N-representability conditions along a potential curve: starting from 4 electrons in 4 orbitals of the molecule CN=C=CNF with its N2–C3–C4 angle at 100°

We compare three geometries.
A. The molecule C₃H₅FN₂ (SMILES CN=C=CNF, with its heavy atoms numbered from the left), with its N2–C3–C4 angle set to 100°. Bond lengths in Å: N2–C3 1.21; C3–C4 1.32.
B. The molecule C₃H₅FN₂, with its N2–C3–C4 angle set to 120°. Bond lengths in Å: N2–C3 1.21; C3–C4 1.32.
C. The molecule C₃H₅FN₂, with its N2–C3–C4 angle set to 140°. Bond lengths in Å: N2–C3 1.21; C3–C4 1.32.

We keep 4 electrons in 4 atom-centred combinations of RHF/6-31G orbitals, and freeze the other 42. They are 1 = p(N2), 2 = p(C3), 3 = sp(C3), 4 = p(C4). At C, 3 = p′(C3).

H = Σ h_pq E_pq + ½ Σ (pq|rs)(E_pq E_rs − δ_qr E_ps), where E_pq = a_p†a_q + b_p†b_q, and a and b annihilate up and down electrons. Our bounds are for this finite model, defined by these rounded integrals, with h_pq = h_qp, (pq|rs) = (qp|rs) = (rs|pq) and all others zero. Repulsion integrals under 2 were replaced by their mean field. All energies are in millihartree. H leaves out the nuclear repulsion and the frozen electrons' energy, which change with the geometry, so only the gaps can be compared between geometries. Each integral is given at A/B/C.
h11 = −1455/−1443/−1431, h22 = −1620/−1581/−1555, h33 = −1685/−1586/−1520, h44 = −1207/−1270/−1278, h12 = −179/−181/−184, h13 = −1/5/4, h14 = 3/4/2, h23 = −5/−6/−3, h24 = −12/−7/−4, h34 = 104/142/160
(11|11) = 718/729/734, (11|22) = 362/364/365, (11|33) = 313/332/357, (11|44) = 270/252/238, (22|22) = 625/628/630, (22|33) = 548/550/550, (22|44) = 327/327/327, (33|33) = 642/629/609, (33|44) = 305/323/330, (44|44) = 624/589/579
(12|12) = 6/6/6, (13|13) = 2/2/3, (14|14) = 0/3/3, (23|23) = 55/40/34, (24|24) = 3/3/2, (34|34) = 4/5/7
(11|12) = −17/−16/−16, (11|23) = −2/−3/−2, (11|24) = −2/−2/0, (11|34) = 0/15/27, (22|12) = −12/−10/−9, (22|23) = 2/0/0, (22|24) = −3/−2/0, (22|34) = 7/9/10, (33|12) = −15/−13/−12, (33|34) = 12/11/10, (44|12) = −2/−5/−8, (44|23) = −2/−3/−2, (44|24) = −3/−2/0
(12|34) = 0/0/−2, (13|14) = 0/0/2, (13|23) = −5/−3/−2, (23|24) = −4/−3/0

We want one set of conditions that bounds the energy E of the lowest singlet well at all three geometries. Which are needed where? The variational 2-RDM (two-electron reduced density matrix) lower bound, or bootstrap, is a semidefinite program. Its unknowns are the one- and two-body moments (expectation values), and it minimizes ⟨H⟩ under conditions that the true state meets. The moments that it finds, the minimizer, need not be those of any state. They can be taken real, and averaged over spin rotations. We start with the sum rules ⟨N⟩ = 4, ⟨E_pq N⟩ = 4⟨E_pq⟩ and ⟨S²⟩ = 0, and with ⟨O†O⟩ ≥ 0 for every O that removes two electrons (the P condition), adds two (Q) or moves one (G). At each step we try further conditions, going on to larger ones, up to a limit, if none gains much. We shortlist them by their results, and from that list keep the cheapest that lowers the largest gap at least three quarters as much as the best.

For orbital 1, say, α1 = a1†a1, β1 = b1†b1, α1′ = 1 − α1, S1 is its spin, and s1 projects on single occupation. Numbers are computed in floating point unless they are called proved. Proved bounds are rounded outwards. Unproved energies and gains can be off by 1 in their last digit, as we round them so that they add up. Working uses the printed numbers, an expectation value given without working uses the unrounded moments, and a 0 may be a small number rounded.

The upper bounds come from trial states. Their main configurations are given as the number of electrons in each orbital, with their weights rounded down.
At A, the lowest singlet eigenvector is at −4325.922, with 1111 40.4%, 1120 23.2%, 2011 12.0%, 2020 10.0%, 0211 7.8%, 0220 3.4%.
At B, the lowest singlet eigenvector is at −4278.716, with 1111 45.1%, 2011 15.4%, 1120 12.0%, 1102 8.4%, 0211 7.6%, 2020 5.3%.
At C, the lowest singlet eigenvector is at −4223.515, with 1111 42.3%, 2011 15.5%, 1102 14.6%, 1120 8.4%, 0211 6.7%, 2002 4.6%.

Step 1. P, Q and G leave gaps of 3.094, 2.103 and 1.328.

We look at A. We show a few of the moments, rounded, in units of 10⁻⁴. We mostly pick ones that differ a lot from the trial state's, or that a test below depends on.
moment | meaning | trial state | minimizer
S1·S3 | spin correlation of p(N2) and sp(C3) | −297 | −387
S1·S4 | spin correlation of p(N2) and p(C4) | 258 | 370
S2·S3 | spin correlation of p(C3) and sp(C3) | 266 | 381
S2·S4 | spin correlation of p(C3) and p(C4) | −295 | −386
S3·S4 | spin correlation of sp(C3) and p(C4) | −4500 | −4574
E32² | a pair from p(C3) to sp(C3) | −162 | −212
E31E32 | electrons from p(N2) to sp(C3) and from p(C3) to sp(C3) | 165 | 349
Against the trial state, the minimizer changes the terms of H that move no electrons by −5.18. Among the others, it saves most on moving a pair from p(C3) to sp(C3) (−0.27), then two electrons from p(N2) and p(C3) to sp(C3) (−0.18), then two electrons from p(C3) to sp(C3) and p(C4) (−0.17).

To find the numbered tests, we scan thousands of simple inequalities at the minimizer, and pick a few that it breaks, favouring short ones with a large estimated gain.

Erdahl's T1 condition is ⟨O†O + OO†⟩ ≥ 0 for any sum O of products of three annihilators. The three-body terms cancel.
(1) This tests the spins and occupations of p(C3), sp(C3) and p(C4) with the T1 operators u = b2a3a4, v = a1b1a2 and w = a2b3a4, writing (u,v) for ⟨u†v + vu†⟩.
(u,u) = ⟨β2α3α4 + β2′α3′α4′⟩ = ⟨1 − β2 − α3 − α4 + β2α3 + β2α4 + α3α4⟩ = 10000 − 4464 − 6688 − 3318 + 2766 + 1697 + 9 = 2
(v,v) = ⟨α1β1α2 + α1′β1′α2′⟩ = ⟨1 − α1 − β1 − α2 + α1β1 + α1α2 + β1α2⟩ = 10000 − 5530 − 5530 − 4464 + 2212 + 4 + 3311 = 3
(w,w) = ⟨α2β3α4 + α2′β3′α4′⟩ = ⟨1 − α2 − β3 − α4 + α2β3 + α2α4 + β3α4⟩ = 10000 − 4464 − 6688 − 3318 + 2766 + 1440 + 3059 = 2795
(u,v) = 0
(u,w) = ⟨−a2†b3†b2a3⟩ = 254
(v,w) = ⟨−a4†b3†b1a1⟩ = −180
For O = 11u − 6v − w, (O,O) = 121(2) + 36(3) + 2795 − 132(0) − 22(254) + 12(−180) = −4603, which is impossible. The trial state gives 1056. Mixing in 4603/5659 ≈ 81% of the trial state would repair it, so alone it can close at most that much of the gap.

We look at B.
moment | meaning | trial state | minimizer
S1·S4 | spin correlation of p(N2) and p(C4) | 214 | 398
S2·S3 | spin correlation of p(C3) and sp(C3) | 215 | 399
S3·S4 | spin correlation of sp(C3) and p(C4) | −5111 | −5158
E31E32 | electrons from p(N2) to sp(C3) and from p(C3) to sp(C3) | 49 | 356
E32E42 | electrons from p(C3) to sp(C3) and from p(C3) to p(C4) | 57 | 373
Against the trial state, the minimizer changes the terms of H that move no electrons by −4.33. Among the others, it saves most on moving two electrons from p(C3) to sp(C3) and p(C4) (−0.19), then two electrons from p(N2) and p(C3) to sp(C3) (−0.18).

(2) This tests the spins and occupations of p(C3), sp(C3) and p(C4) with the T1 operators u = b2a3a4 and v = a2b3a4.
(u,u) = ⟨β2α3α4 + β2′α3′α4′⟩ = ⟨1 − β2 − α3 − α4 + β2α3 + β2α4 + α3α4⟩ = 10000 − 4397 − 5336 − 4665 + 2148 + 2249 + 2 = 1
(v,v) = ⟨α2β3α4 + α2′β3′α4′⟩ = ⟨1 − α2 − β3 − α4 + α2β3 + α2α4 + β3α4⟩ = 10000 − 4397 − 5336 − 4665 + 2148 + 1982 + 3440 = 3172
(u,v) = ⟨−a2†b3†b2a3⟩ = 266
For O = 17u − v, (O,O) = 289(1) + 3172 − 34(266) = −5583, which is impossible. The trial state gives 1355.

We look at C.
moment | meaning | trial state | minimizer
S1·S4 | spin correlation of p(N2) and p(C4) | 159 | 248
S2·S3 | spin correlation of p(C3) and p′(C3) | 160 | 248
E31² | a pair from p(N2) to p′(C3) | −43 | −169
E32² | a pair from p(C3) to p′(C3) | −49 | −165
E41E32 | electrons from p(N2) to p(C4) and from p(C3) to p′(C3) | −82 | −323
Against the trial state, the minimizer changes the terms of H that move no electrons by −2.01. Among the others, it saves most on moving a pair from p(C3) to p′(C3) (−0.39).

(3) This tests the amplitude for moving two electrons from p(N2) and p(C3) to p′(C3) and p(C4) with the T1 operators u = a1a2b3, v = a3b3a4 and w = b1a2a3.
(u,u) = ⟨α1α2β3 + α1′α2′β3′⟩ = ⟨1 − α1 − α2 − β3 + α1α2 + α1β3 + α2β3⟩ = 0
(v,v) = ⟨α3β3α4 + α3′β3′α4′⟩ = ⟨1 − α3 − β3 − α4 + α3β3 + α3α4 + β3α4⟩ = 0
(w,w) = ⟨β1α2α3 + β1′α2′α3′⟩ = ⟨1 − β1 − α2 − α3 + β1α2 + β1α3 + α2α3⟩ = 3449
(u,v) = ⟨−a3†a4†a2a1⟩ = 0
(u,w) = ⟨−a1†b3†b1a3⟩ = −165
(v,w) = ⟨a4†b3†b1a2⟩ = −162
For O = 15u + 9v + w, (O,O) = 225(0) + 81(0) + 3449 + 270(0) + 30(−165) + 18(−162) = −4417, which is impossible. The trial state gives 1322. So alone it can close at most 4417/5739 ≈ 77% of the gap.

T2 is like T1, but for products of a creator followed by two annihilators. Braces limit O to some orbitals. Three sets in braces give the orbitals for each of O's three factors. Doublet or quartet limits O to that spin.
A condition's cost is its number of Lagrange multipliers: one for an equation or inequality, and r(r + 1)/2 for each spin block with r rows, which makes 424 for P, Q and G. Its gain is the rise in the bound when we add it and solve again.
To search for good orbitals for a type of condition, we estimate the gains of many choices at one geometry, solve with up to three of the most promising, and list the best at that geometry. Other candidates may just take the orbitals of a numbered test. In all we solve with 19 conditions, and list 10.
condition | cost | gain at A | gain at B | gain at C | largest gap
(1) alone | 1 | 0.873 | 0.432 | 0.022 | 2.221
(3) alone | 1 | 0.360 | 0.545 | 0.669 | 2.734
T1 on {2}{3}{4} | 4 | 0.533 | 0.781 | 0.517 | 2.561
T1 on {1,3}{1,3}{2,3} | 22 | 1.363 | 1.077 | 0.738 | 1.731
(1) for every choice of orbitals | 24 | 0.873 | 0.539 | 0.153 | 2.221
(3) for every choice of orbitals | 24 | 0.404 | 0.552 | 0.673 | 2.690
T1 on {1,2,3} | 37 | 1.576 | 1.148 | 0.783 | 1.518
T1 on {2,3,4} | 37 | 1.280 | 1.167 | 0.816 | 1.814
quartet T2 on {1,2,3}†{1,4}{3,4} | 45 | 2.044 | 1.580 | 1.044 | 1.050
quartet T2 on {1,3,4} | 45 | 1.579 | 1.282 | 0.827 | 1.515
We keep T1 on {1,2,3}, and the gaps become 1.518, 0.955 and 0.545.

Step 2. The largest gap is at A. The unit is now 10⁻⁵.
moment | meaning | trial state | minimizer
s1 | p(N2) singly occupied | 65625 | 65926
s3 | sp(C3) singly occupied | 60423 | 60648
S1·S4 | spin correlation of p(N2) and p(C4) | 2579 | 2994
S2·S3 | spin correlation of p(C3) and sp(C3) | 2660 | 3076
E32² | a pair from p(C3) to sp(C3) | −1617 | −1990

(4) This tests the amplitude for moving two electrons from p(N2) and p(C3) to sp(C3) with the T1 operators u = a1b1a2, v = a3b3a4 and w = a1a3b3.
(u,u) = ⟨α1β1α2 + α1′β1′α2′⟩ = ⟨1 − α1 − β1 − α2 + α1β1 + α1α2 + β1α2⟩ = 65
(v,v) = ⟨α3β3α4 + α3′β3′α4′⟩ = ⟨1 − α3 − β3 − α4 + α3β3 + α3α4 + β3α4⟩ = 120
(w,w) = ⟨α1α3β3 + α1′α3′β3′⟩ = ⟨1 − α1 − α3 − β3 + α1α3 + α1β3 + α3β3⟩ = 23267
(u,v) = 0
(u,w) = ⟨−a3†b3†b1a2⟩ = −988
(v,w) = ⟨−a4†a1 + a4†a1α3 + a4†a1β3⟩ = 1174
For O = 13u − 9v + w, (O,O) = 169(65) + 81(120) + 23267 − 234(0) + 26(−988) − 18(1174) = −2848, which is impossible. The trial state gives 5076.

T2′ extends T2 by letting each of its two squares add its own single annihilators, on any of the same orbitals, to O. We can ask that a few orbitals have a positive reduced density matrix, with only the electron numbers and spins that the other orbitals can complete. Its higher moments are new unknowns, shared with any other condition on those orbitals.
We solve with 25 conditions, and list 11.
condition | cost | gain at A | gain at B | gain at C | largest gap
T1 on {1,2} | 3 | 0.000 | 0.000 | 0.000 | 1.518
(4) with any coefficients | 6 | 0.027 | 0.000 | 0.000 | 1.491
density matrix of {1,2} | 15 | 0.000 | 0.000 | 0.000 | 1.518
(4) for every choice of orbitals | 24 | 0.025 | 0.000 | 0.000 | 1.493
T1 on {2,3,4} | 37 | 0.038 | 0.144 | 0.076 | 1.480
T2 on {1,2} | 39 | 0.000 | 0.000 | 0.000 | 1.518
quartet T2 on {1,3,4} | 45 | 0.215 | 0.181 | 0.074 | 1.303
quartet T2 on {1,2,4} | 45 | 0.135 | 0.183 | 0.077 | 1.383
T1 on {1}{1,2,3}{2,3,4} | 72 | 0.609 | 0.574 | 0.310 | 0.909
T2′ on {1,2} | 81 | 0.000 | 0.000 | 0.000 | 1.518
T2′ on {3,4}†{1,2}{1,2} | 139 | 0.542 | 0.300 | 0.170 | 0.976
We keep T1 on {1}{1,2,3}{2,3,4}, and the gaps become 0.909, 0.381 and 0.235.

Step 3. The largest gap is at A. The unit is now 10⁻⁴.
moment | meaning | trial state | minimizer
s4 | p(C4) singly occupied | 6051 | 6071
S1·S3 | spin correlation of p(N2) and sp(C3) | −297 | −262
S1·S4 | spin correlation of p(N2) and p(C4) | 258 | 223
E32² | a pair from p(C3) to sp(C3) | −162 | −212
E31E41 | electrons from p(N2) to sp(C3) and from p(N2) to p(C4) | 91 | 141

(5) This tests the amplitude for moving two electrons from p(C3) and sp(C3) to p(N2) and p(C4) with the T1 operators u = a3a4b4, v = a1b1a4 and w = a1b2a3.
(u,u) = ⟨α3α4β4 + α3′α4′β4′⟩ = ⟨1 − α3 − α4 − β4 + α3α4 + α3β4 + α4β4⟩ = 8
(v,v) = ⟨α1β1α4 + α1′β1′α4′⟩ = ⟨1 − α1 − β1 − α4 + α1β1 + α1α4 + β1α4⟩ = 1346
(w,w) = ⟨α1β2α3 + α1′β2′α3′⟩ = ⟨1 − α1 − β2 − α3 + α1β2 + α1α3 + β2α3⟩ = 3096
(u,v) = ⟨−a3†b4†b1a1⟩ = −71
(u,w) = ⟨a4†b4†b2a1⟩ = 23
(v,w) = ⟨a4†b1†b2a3⟩ = −1786
For O = 13u + 2v + w, (O,O) = 169(8) + 4(1346) + 3096 + 52(−71) + 26(23) + 4(−1786) = −406, which is impossible. The trial state gives 1233.

We solve with 15 conditions, and list 6.
condition | cost | gain at A | gain at B | gain at C | largest gap
(5) for every choice of orbitals | 24 | 0.008 | 0.000 | 0.000 | 0.901
T2 on {1,2} | 39 | 0.000 | 0.000 | 0.000 | 0.909
quartet T2 on {2,3,4} | 45 | 0.026 | 0.027 | 0.018 | 0.883
T1 on {3}{1,4}{1,2,3} | 51 | 0.123 | 0.036 | 0.002 | 0.786
density matrix of {1,2,4} | 78 | 0.618 | 0.167 | 0.065 | 0.291
T1 on {1,3}{1,4}{2,4} | 88 | 0.122 | 0.059 | 0.029 | 0.787
We keep the density matrix of {1,2,4}, and the gaps become 0.291, 0.214 and 0.170.

The non-parallelity error, the largest gap less the smallest, has gone from 1.766 to 0.121. For comparison, P, Q and G would leave 0.152, 0.120 and 0.095 with all of T1 at a cost of 220, or 0.022, 0.020 and 0.010 with all of T2′ at a cost of 2928.

For the conditions that we kept, the Lagrange multipliers write H as a constant plus terms with nonnegative expectation values (a sum-of-squares certificate, too long to print). Rounding them and the trial states, checking in exact arithmetic and rounding the result outwards proves −4326.213 ≤ E(A) ≤ −4325.921, −4278.930 ≤ E(B) ≤ −4278.715 and −4223.685 ≤ E(C) ≤ −4223.515.
Evaluating the certificate in the trial state shows where the remaining gap at A is, rounded so as to add up: 0.031 in P, 0.014 in Q, 0.213 in G, 0.005 in T1 on {1}{1,2,3}{2,3,4} and 0.028 in the density matrix of {1,2,4}. The other condition has under 0.001.